Borromean windows of AAABC and its parts, in Gaussian wells

Particles move in the three-dimensional continuum at zero total momentum, with H = Σkᵢpᵢ² + gΣxᵢⱼ v(rᵢⱼ), p = −i∇ and v(r) = −exp(−r²). Here k = ħ²/2m is 1/3 for A, 1/10 for B and 1 for C, and x is 0.77 for AA, 1 for AB, 2.2 for AC and 2.5 for BC. Like particles are bosons. For AAA, AAB, AAC, ABC, AAAB, AAAC, AABC and AAABC, numbered as written, bound the critical g above which H has negative spectrum. Which can be bound while none of their parts is?

Bounds are rounded outwards (lower ones down, upper ones up), which can only narrow a proved window. The table's ratios come from the printed bounds, and are also rounded outwards.

Counting nodes at zero energy shows that p² + gv first binds at g₀ ∈ [2.684, 2.6841]. So a pair binds at g₀(kᵢ + kⱼ)/x, which is in [2.323, 2.324] for AA, [1.163, 1.164] for AB, [1.626, 1.627] for AC and [1.180, 1.182] for BC.
If the kinetic energy T is at least Σaᵢⱼpᵢⱼ², with each pᵢⱼ conjugate to rᵢⱼ, then H ≥ 0 for g ≤ g₀ min(a/x). The naive shares (kᵢ + kⱼ)/(number of bodies − 1) drop each pair's overall motion, and Hall and Post's (kᵢ + kⱼ)(mᵢ + mⱼ)/Σm do not. Better still, take a simplex with squared edges Dᵢⱼ, put (Dⱼₗ − Dᵢₗ)/2Dᵢⱼ of each spectator's pₗ into pᵢⱼ, match T whenever pᵢ = −pⱼ and the rest vanish, and tune D until a is nearly proportional to x. Shares and their equations are exact rationals, used unrounded, and decimals of a/x are rounded down. In the other direction, a trial state has negative energy above g = ⟨T⟩/⟨−Σxv⟩.

AAA. For AA, the naive a/x = 0.4329 gives 1.161, and Hall and Post's 0.5772 gives 1.549. A Gaussian with ⟨r²⟩ ≈ 3.00 has ⟨T⟩ ≤ 1.001 and ⟨Σxv⟩ ≤ −0.4445, so its energy is negative from g = 2.252.

AAB. For AA and AB, the naive a/x = (0.4329, 0.2166) gives 0.581, and Hall and Post's (0.3246, 0.3520) gives 0.871. Edges D₁₂ = 41 and D₁₃ = 27 give p₁₂ = (p₁ − p₂)/2 and p₁₃ = (p₁ − p₃)/2 − (7/27)p₂. Matching needs
a₁₂ + 1.1529 a₁₃ ≈ 0.6667
(1/4) a₁₂ + 1.0580 a₁₃ ≈ 0.4333
so T ≈ 0.2672 p₁₂² + 0.3464 (p₁₃² + p₂₃²). Now a/x ≥ (0.3470, 0.3464), and nothing binds up to 0.929. A Gaussian with ⟨r²⟩ ≈ (4.14, 2.78) has ⟨T⟩ ≤ 0.7062 and ⟨Σxv⟩ ≤ −0.5205, so its energy is negative from g = 1.357.

AAC. For AA and AC, the naive a/x = (0.4329, 10/33) gives 0.813, and Hall and Post's (0.7421, 0.3463) gives 0.929. Edges D₁₂ = 11 and D₁₃ = 13 give p₁₂ = (p₁ − p₂)/2 and p₁₃ = (p₁ − p₃)/2 + (1/13)p₂. Matching needs
a₁₂ + 0.3580 a₁₃ ≈ 0.6667
(1/4) a₁₂ + 1.3328 a₁₃ ≈ 1.333
so T ≈ 0.3308 p₁₂² + 0.9383 (p₁₃² + p₂₃²). Now a/x ≥ (0.4295, 0.4265), and nothing binds up to 1.144. A Gaussian with ⟨r²⟩ ≈ (2.65, 3.08) has ⟨T⟩ ≤ 1.653 and ⟨Σxv⟩ ≤ −0.9925, so its energy is negative from g = 1.666.

ABC. For AB, AC and BC, the naive a/x = (0.2166, 10/33, 0.2200) gives 0.581, and Hall and Post's (0.4023, 0.1731, 0.3457) gives only 0.464. Edges D₁₂ = 27, D₁₃ = 52 and D₂₃ = 42 give p₁₂ = (p₁ − p₂)/2 − (5/27)p₃, p₁₃ = (p₁ − p₃)/2 + (15/104)p₂ and p₂₃ = (p₂ − p₃)/2 + (25/84)p₁. Matching needs
a₁₂ + 0.1266 a₁₃ + 0.0410 a₂₃ ≈ 0.4333
0.4695 a₁₂ + a₁₃ + 0.6362 a₂₃ ≈ 1.333
0.0991 a₁₂ + 0.4150 a₁₃ + a₂₃ ≈ 1.1
so T ≈ 0.3142 p₁₂² + 0.6873 p₁₃² + 0.7836 p₂₃². Now a/x ≥ (0.3142, 0.3123, 0.3134), and nothing binds up to 0.838. A Gaussian with ⟨r²⟩ ≈ (2.20, 3.82, 3.05) has ⟨T⟩ ≤ 1.307 and ⟨Σxv⟩ ≤ −1.061, so its energy is negative from g = 1.232.

AAAB. For AA and AB, the naive a/x = (0.2886, 0.1444) gives 0.387, and Hall and Post's (0.2734, 0.2964) gives 0.733. Edges D₁₂ = 38 and D₁₄ = 25 give p₁₂ = (p₁ − p₂)/2 and p₁₄ = (p₁ − p₄)/2 − (13/50)(p₂ + p₃). Matching needs
(3/2) a₁₂ + 1.1552 a₁₄ ≈ 0.6667
(1/2) a₁₂ + 1.1152 a₁₄ ≈ 0.4333
so T ≈ 0.2218 (p₁₂² + p₁₃² + p₂₃²) + 0.2891 (p₁₄² + p₂₄² + p₃₄²). Now a/x ≥ (0.2880, 0.2891), and nothing binds up to 0.772. A Gaussian with ⟨r²⟩ ≈ (3.93, 2.64) has ⟨T⟩ ≤ 1.122 and ⟨Σxv⟩ ≤ −0.9905, so its energy is negative from g = 1.133.

AAAC. For AA and AC, the naive a/x = (0.2886, 0.2020) gives 0.542, and Hall and Post's (0.5194, 8/33) gives 0.650. Edges D₁₂ = 27 and D₁₄ = 31 give p₁₂ = (p₁ − p₂)/2 and p₁₄ = (p₁ − p₄)/2 + (2/31)(p₂ + p₃). Matching needs
(3/2) a₁₂ + 0.3793 a₁₄ ≈ 0.6667
(1/2) a₁₂ + 1.6374 a₁₄ ≈ 1.333
so T ≈ 0.2585 (p₁₂² + p₁₃² + p₂₃²) + 0.7354 (p₁₄² + p₂₄² + p₃₄²). Now a/x ≥ (0.3357, 0.3342), and nothing binds up to 0.896. A Gaussian with ⟨r²⟩ ≈ (2.75, 3.11) has ⟨T⟩ ≤ 2.233 and ⟨Σxv⟩ ≤ −1.710, so its energy is negative from g = 1.306.

AABC. For AA, AB, AC and BC, the naive a/x = (0.2886, 0.1444, 0.2020, 0.1466) gives 0.387, and Hall and Post's (0.3055, 0.3313, 0.1426, 0.2847) gives only 0.382. Edges D₁₂ = 61, D₁₃ = 41, D₁₄ = 75 and D₃₄ = 58 give p₁₂ = (p₁ − p₂)/2, p₁₃ = (p₁ − p₃)/2 − (10/41)p₂ − (17/82)p₄, p₁₄ = (p₁ − p₄)/2 + (7/75)p₂ + (17/150)p₃ and p₃₄ = (p₃ − p₄)/2 + (17/58)(p₁ + p₂). Matching needs
a₁₂ + 1.1068 a₁₃ + 0.3308 a₁₄ ≈ 0.6667
(1/4) a₁₂ + 1.0656 a₁₃ + 0.1499 a₁₄ + 0.0428 a₃₄ ≈ 0.4333
(1/4) a₁₂ + 0.5016 a₁₃ + 1.3520 a₁₄ + 0.6290 a₃₄ ≈ 1.333
0.1713 a₁₃ + 0.7524 a₁₄ + a₃₄ ≈ 1.1
so T ≈ 0.1986 p₁₂² + 0.2559 (p₁₃² + p₂₃²) + 0.5587 (p₁₄² + p₂₄²) + 0.6358 p₃₄². Now a/x ≥ (0.2579, 0.2559, 0.2539, 0.2543), and nothing binds up to 0.681. A Gaussian with ⟨r²⟩ ≈ (3.27, 2.25, 3.81, 2.93) has ⟨T⟩ ≤ 1.799 and ⟨Σxv⟩ ≤ −1.794, so its energy is negative from g = 1.003.

AAABC. For AA, AB, AC and BC, the naive a/x = (0.2164, 0.1083, 5/33, 0.1100) gives 0.290, and Hall and Post's (0.2597, 0.2816, 4/33, 0.2420) gives 0.325. Edges D₁₂ = 106, D₁₄ = 71, D₁₅ = 125 and D₄₅ = 94 give p₁₂ = (p₁ − p₂)/2, p₁₄ = (p₁ − p₄)/2 − (35/142)(p₂ + p₃) − (31/142)p₅, p₁₅ = (p₁ − p₅)/2 + (19/250)(p₂ + p₃) + (23/250)p₄ and p₄₅ = (p₄ − p₅)/2 + (27/94)(p₁ + p₂ + p₃). Matching needs
(3/2) a₁₂ + 1.1145 a₁₄ + 0.3596 a₁₅ ≈ 0.6667
(1/2) a₁₂ + 1.1285 a₁₄ + 0.1670 a₁₅ + 0.0453 a₄₅ ≈ 0.4333
(1/2) a₁₂ + 0.5176 a₁₄ + 1.6636 a₁₅ + 0.6197 a₄₅ ≈ 1.333
0.2380 a₁₄ + 1.0514 a₁₅ + a₄₅ ≈ 1.1
so T ≈ 0.1682 (p₁₂² + p₁₃² + p₂₃²) + 0.2165 (p₁₄² + p₂₄² + p₃₄²) + 0.4817 (p₁₅² + p₂₅² + p₃₅²) + 0.5420 p₄₅². Now a/x ≥ (0.2183, 0.2164, 0.2189, 0.2168), and nothing binds up to 0.580. A Gaussian with ⟨r²⟩ ≈ (3.30, 2.26, 3.75, 2.83) has ⟨T⟩ ≤ 2.291 and ⟨Σxv⟩ ≤ −2.677, so its energy is negative from g = 0.856.

Sums of correlated Gaussians (their number and time in brackets) give upper bounds. The last column is the critical g relative to the g at which one of the cluster's pairs first binds, so it is at most 1.
cluster | critical g ≥ | ≤, small basis | ≤, large basis | ratio
AAA | 1.549 | 1.847 (8, 0.2 s) | 1.845 (32, 2.0 s) | [0.666, 0.795]
AAB | 0.929 | 1.090 (8, 0.1 s) | 1.084 (32, 1 s) | [0.798, 0.933]
AAC | 1.144 | 1.368 (8, 0.2 s) | 1.363 (32, 1.2 s) | [0.703, 0.839]
ABC | 0.838 | 1.010 (8, 0.1 s) | 0.999 (32, 0.7 s) | [0.719, 0.859]
AAAB | 0.772 | 0.970 (6, 0.3 s) | 0.964 (28, 4.4 s) | [0.663, 0.829]
AAAC | 0.896 | 1.136 (6, 0.3 s) | 1.131 (28, 3.0 s) | [0.550, 0.696]
AABC | 0.681 | 0.866 (10, 0.2 s) | 0.860 (48, 4.0 s) | [0.585, 0.740]
AAABC | 0.580 | 0.763 (6, 0.3 s) | 0.756 (28, 7.7 s) | [0.498, 0.651]
AAA is bound with no bound part for 1.845 < g ≤ 2.323. AAB is bound with no bound part for 1.084 < g ≤ 1.163. AAC is bound with no bound part for 1.363 < g ≤ 1.626. ABC is bound with no bound part for 0.999 < g ≤ 1.163. AAAB has negative spectrum before any pair does, but AAB is only excluded up to 0.929, so which of them binds first is undecided. AAAC is bound with no bound part for 1.131 < g ≤ 1.144. AABC has negative spectrum before any pair does, but ABC is only excluded up to 0.838, so which of them binds first is undecided. AAABC has negative spectrum before any pair does, but AABC is only excluded up to 0.681, so which of them binds first is undecided.